A renormalized lower bound for the spin-1 Heisenberg chain with a field along z and a field along x

Each site n ∈ ℤ has a spin Sₙ of length 1 (ħ = 1), and

H = Σₙ [Sₙ·Sₙ₊₁ − 0.5 Sᶻₙ − Sˣₙ].

Bound the ground-state energy per site, e, by consistent marginals that a matrix-product tensor compresses.

Bounds are rounded outwards (lower ones down, upper ones up). Gaps come from the printed numbers.

Take the matrix-product state with A(+) = [[0, 0], [3, 0]], A(0) = [[−2, 0], [0, 2]] and A(−) = [[0, −3], [0, 0]]. On the entries 11, 12, 22 of a symmetric M, its transfer map M → ΣAMAᵀ is [[4, 0, 9], [0, −4, 0], [9, 0, 4]], with leading eigenvalue 13. Contracting with the fixed point [[0.500, 0], [0, 0.500]] (shown rounded) on both sides gives ⟨Sₙ·Sₙ₊₁⟩ = −1.3314, ⟨Sᶻₙ⟩ = 0.0000 and ⟨Sˣₙ⟩ = 0.0000, so e ≤ −1.331. Bond dimension χ = 48 gives e ≤ −1.473. The best product state found has −1.156, which puts the correlation energy at about 0.317. Gaps to −1.473, in brackets below, are fractions of that.

Minimizing the energy over density matrices of a window whose left and right marginals agree gives e ≥ −2.00001 on 2 sites (166%), −1.588 on 3 (36%), −1.535 on 4 (20%) and −1.522 on 5 (15%), the last in 8 s.

Beyond four sites, keep only ω = (1⊗W⊗1)ρ(1⊗W⊗1)ᵀ, of side 9χ², where W sends the inner spins to the product of their matrices: ++ → [[0, 0], [0, 0]], +0 → [[0, 0], [−6, 0]], +− → [[0, 0], [0, −9]], 0+ → [[0, 0], [6, 0]], 00 → [[4, 0], [0, 4]], 0− → [[0, 6], [0, 0]], −+ → [[−9, 0], [0, 0]], −0 → [[0, −6], [0, 0]], −− → [[0, 0], [0, 0]], and so on. If R and L multiply in one more spin's matrix on the right and on the left, the next length's ω′ ⪰ 0 has tr_right ω′ = (1⊗R)ω(1⊗R)ᵀ and tr_left ω′ = (L⊗1)ω(L⊗1)ᵀ. The true state meets all these conditions whatever the tensor, so each entry below is a lower bound on e. A column ends when it stalls, closes the gap or grows costly.

sites | side of ρ | the tensor above | a χ = 3 tensor with energy −1.364
6 | 729 | −1.511 (12%), 0.3 s | −1.503 (9.5%), 2 s
8 | 6561 | −1.511 (12%), 0.4 s | −1.491 (5.7%), 3 s
12 | 3¹² | not run | −1.488 (4.7%), 8 s
16 | 3¹⁶ | not run | −1.488 (4.7%), 12 s
24 | 3²⁴ | not run | −1.488 (4.7%), 27 s

Compression leaves a gap of 0.015 at best in this table, 3.3 times smaller than the 0.049 of five full sites. A random χ = 2 tensor gives −1.517 (14%) on 12 sites. Altogether −1.488 ≤ e ≤ −1.473. The lower bound comes from the table's entry for 24 sites and χ = 3, and the upper from the state with χ = 48, by separate certificates that are not printed.

uncertified mean | optimum on 24 sites, χ = 3 | a trial state of large χ
Sₙ·Sₙ₊₁ | −1.2863 | −1.2726
Sᶻₙ | 0.0804 | 0.0803
Sˣₙ | 0.1608 | 0.1605